Classical spins with off-diagonal and compass terms on the lattice of corner-sharing octahedra, with J₁, Γ₁ and K₂

The infinite lattice of corner-sharing octahedra consists of the integer points (x, y, z) with exactly one odd coordinate, with metric R² = x² + y² + z². Each site has a classical unit vector S in three dimensions, and each pair of class 1 has the energy J₁ S·S′ − Γ₁ n_αn_β(S_αS′_β + S_βS′_α) and each pair of class 2 has the energy K₂(n·S)(n·S′). For the separation (x, y, z) from S to S′, n is the shortest integer vector along it, and α, β are the axes on which n is not zero.

class | R² | example | pairs per site
1 | 2 | (1,0,0) to (0,1,0) | 4
2 | 4 | (0,1,0) to (2,1,0), ends share 2 class-1 neighbours | 2

Bound the ground-state energy per site, E₀, for (J₁, Γ₁, K₂) = (−1, 6, 3), (4, −6, 1), (−2, −6, 1) and (2, −1, 2).

Lower bounds given as decimals are rounded down. Gaps come from the printed bounds.

The Luttinger–Tisza method relaxes |S| = 1 on every site to ⟨|S|²⟩ = 1 on average. The energy is then a quadratic form in Fourier modes, so E₀ ≥ min λ(k), where λ is the lowest eigenvalue of Λ = ½ Σ M e^(ik·r), summed over the separations r from one sublattice to another, with M the matrix of a bond S·MS′. Here k·r = ux + vy + wz, and the sublattices are those of (0,0,1), (0,1,0) and (1,0,0). The nonzero upper entries are
Λ(1x,1x) = Λ(2x,2x) = K₂ cos 2u
Λ(1x,2x) = Λ(1y,2y) = Λ(1z,2z) = 2J₁ cos v cos w
Λ(1x,3x) = Λ(1y,3y) = Λ(1z,3z) = 2J₁ cos u cos w
Λ(1x,3z) = Λ(1z,3x) = 2Γ₁ sin u sin w
Λ(1y,1y) = Λ(3y,3y) = K₂ cos 2v
Λ(1y,2z) = Λ(1z,2y) = 2Γ₁ sin v sin w
Λ(2x,3x) = Λ(2y,3y) = Λ(2z,3z) = 2J₁ cos u cos v
Λ(2x,3y) = Λ(2y,3x) = 2Γ₁ sin u sin v
Λ(2z,2z) = Λ(3z,3z) = K₂ cos 2w

Symmetric points of the zone, with some exact eigenvalues, are:
k₁ = (0°, 0°, 0°): K₂ − 2J₁ (×3), and six more
k₂ = (90°, 0°, 0°): −2J₁ − K₂, 0, 2J₁ − K₂, K₂ (×2), and four more
k₃ = (90°, 90°, 0°): −2Γ₁ − K₂, −2Γ₁, −K₂ (×2), 0, 2Γ₁ − K₂, K₂ (×2), 2Γ₁
k₄ = (90°, 90°, 90°): −2Γ₁ − K₂ (×3), −2Γ₁ (×2), 2Γ₁ − K₂ (×3), 4Γ₁

For (−1, 6, 3), the largest singular value of M is 7 in class 1 and 3 in class 2, so term by term E₀ ≥ −4·7 − 2·3 = −34.
In floating point, λ = −2.3723, −5, −15, −15 at the symmetric points. The least found is −15, at k₃ and k₄. A grid of N steps along each reciprocal period misses at most B(2π/N)²/8, where B sums bounds on Λ's second derivatives in those phases. With B = 21, the grids N = 8, 64, 256 (refined only where needed, in interval arithmetic) each have the least λ = −15, and so prove E₀ ≥ −16.7, −15.026, −15.0016, in 9 s.
Coplanar spins with periods (2,2,0), (2,0,2), (0,2,2), pointing along [0,−1,1] at (1,0,0); [1,0,−1] at (0,1,0); [−1,1,0] at (0,0,1); [0,1,−1] at (3,0,0); [−1,0,1] at (2,1,0); [1,−1,0] at (2,0,1), have energies per site, coupling by coupling, of (0, −12, −3) and E = −15. So −15.0016 ≤ E₀ ≤ −15. Relative to the size of the upper bound, the gaps were 127% (terms) and 0.011% (Luttinger–Tisza, all from the grid and rounding).

For (4, −6, 1), the largest singular value of M is 10 in class 1 and 1 in class 2, so term by term E₀ ≥ −4·10 − 2·1 = −42.
Here λ = −7.6758, −9, −13, −24 at the symmetric points. The least found is −24, at k₄. With B = 30, the grids N = 8, 64, 8192 each have the least λ = −24, and so prove E₀ ≥ −26.4, −24.037, −24.0001, in 0.5 s.
Noncoplanar spins with periods (2,2,0), (2,0,2), (0,2,2), pointing along [1,0,0] at (1,0,0); [0,1,0] at (0,1,0); [0,0,1] at (0,0,1); [−1,0,0] at (3,0,0); [0,−1,0] at (2,1,0); [0,0,−1] at (2,0,1), have energies (0, −24, 0) and E = −24. So −24.0001 ≤ E₀ ≤ −24. The gaps were 75% (terms) and 0.00042% (Luttinger–Tisza, all from the grid and rounding).

For (−2, −6, 1), the largest singular value of M is 8 in class 1 and 1 in class 2, so term by term E₀ ≥ −4·8 − 2·1 = −34.
Here λ = −7.3523, −5, −13, −24 at the symmetric points. The least found is −24, at k₄. With B = 24, the grids N = 8, 64, 8192 each have the least λ = −24, and so prove E₀ ≥ −25.9, −24.029, −24.0001, in 0.5 s.
Noncoplanar spins with periods (2,2,0), (2,0,2), (0,2,2), pointing along [1,0,0] at (1,0,0); [0,1,0] at (0,1,0); [0,0,1] at (0,0,1); [−1,0,0] at (3,0,0); [0,−1,0] at (2,1,0); [0,0,−1] at (2,0,1), have energies (0, −24, 0) and E = −24. So −24.0001 ≤ E₀ ≤ −24. The gaps were 42% (terms) and 0.00042% (Luttinger–Tisza, all from the grid and rounding).

For (2, −1, 2), the largest singular value of M is 3 in class 1 and 2 in class 2, so term by term E₀ ≥ −4·3 − 2·2 = −16.
Here λ = −3.4031, −6, −4, −4 at the symmetric points. The least found is −6, at k₂. With B = 21/2, the grids N = 8, 64, 8192 each have the least λ = −6, and so prove E₀ ≥ −6.81, −6.013, −6.0001, in 2 s.
Noncoplanar spins, optimized in the 24-site cell with periods (4,0,0), (0,4,0), (0,0,4) (directions not listed), have energies (−4, 0, −2) and E = −6. So −6.0001 ≤ E₀ ≤ −6. The gaps were 167% (terms) and 0.0017% (Luttinger–Tisza, all from the grid and rounding).